Bosons with frustrated hopping on the face-centred cubic lattice at filling 1

Each site of the infinite face-centred cubic lattice holds any number of bosons, n = b†b. A site has 12 neighbours.
H = Σ_⟨ij⟩ K_ij + Σ u_i, with K_ij = b_i†b_j + h.c. and u = 30n(n − 1).
Bound e, the lowest energy per site at mean density ⟨n⟩ = 1.

Bounds and percentage ranges are rounded outwards (lower ends down, upper ends up). Gaps and other percentages come from the printed numbers.

Anderson's bound writes H as a sum of overlapping cluster Hamiltonians h, each at least its lowest level. A chemical potential handles the density: replacing u by v = u − 4n shifts e by −4. Each h conserves N = Σ n, so small N can be diagonalized (levels at or near the minimum are rounded down, to certified floors). For the tail of large N, h is bounded by a sum of one-site floors, since ±K_ij ≤ n_i + n_j.
A bond has h = K₁₂ + (1/12)(v₁ + v₂). On |0, 2⟩, |1, 1⟩, |2, 0⟩ it is [13/3, √2, 0; √2, −2/3, √2; 0, √2, 13/3]. For N = 0…2 the lowest levels are 0, −1.333, −1.3683. For whole n the floor is 2.5n² − (23/6)n ≥ 3n − 13/3 on each end, so h ≥ 3N − 26/3, which is at least 0.3333 from N = 3 on. So e ≥ 4 + 6 × (−1.3683) ≥ −4.210.

Trial states bound e from above. The best Gutzwiller product of one-site states that was found has n = 1. On-site energy 0 and hopping 0 give e ≤ 0.000. Products of clusters of 2 sites, holding 1/12 of the bonds, give −0.033. Those of 3 sites, holding 1/6 of the bonds, give −0.063. Those of 4 sites, holding 1/4 of the bonds, give −0.090.

In the table, a cluster's bonds first have equal weights within a class, each with its share of its ends. Then each u, n and bond gets its own weight. The chemical potential is optimized for every entry. Sectors up to the listed N are certified one by one. A 4-clique is four mutually bonded sites, and also counts as two triangles on one bond. Gaps from the reweighted bounds to −0.090 are relative to T = 0.173, the size of the hopping energy in the cluster product.
clusters | sites | N ≤ | states in the largest sector | e ≥ (equal) | e ≥ (reweighted) | gap | seconds
bonds | 2 | 24 | 25 | −4.210 | −4.210 | 2382% | 0.1
pairs of adjacent bonds | 3 | 6 | 28 | −3.131 | −2.906 | 1628% | 0.1
triangles | 3 | 6 | 28 | −1.755 | −1.755 | 962% | 0.04
4-cliques | 4 | 8 | 165 | −1.121 | −1.121 | 596% | 0.09
two triangles on one bond | 4, 4, 4 | 8 | 165 | −1.350 | −1.123 | 597% | 2

At the optimum the 4-site cluster has N = 4, and P(n) ≈ 0.013, 0.974, 0.013, <0.001, …, against 0.002, 0.997, 0.001, <0.001, … in the cluster product. Thus −1.121 ≤ e ≤ −0.090, and the Gutzwiller bound is too high by 52% to 648% of T.

With the hopping scaled by s, using reweighted 4-cliques (the Gutzwiller bound stays at 0):
s | e ≥
1/4 | −0.091
1/2 | −0.331
3/4 | −0.683
5/4 | −1.627
3/2 | −2.186
2 | −3.433
As e is concave in s, the true hopping energy at s = 1 is at least (−3.433 + 0.09)/1 = −3.343.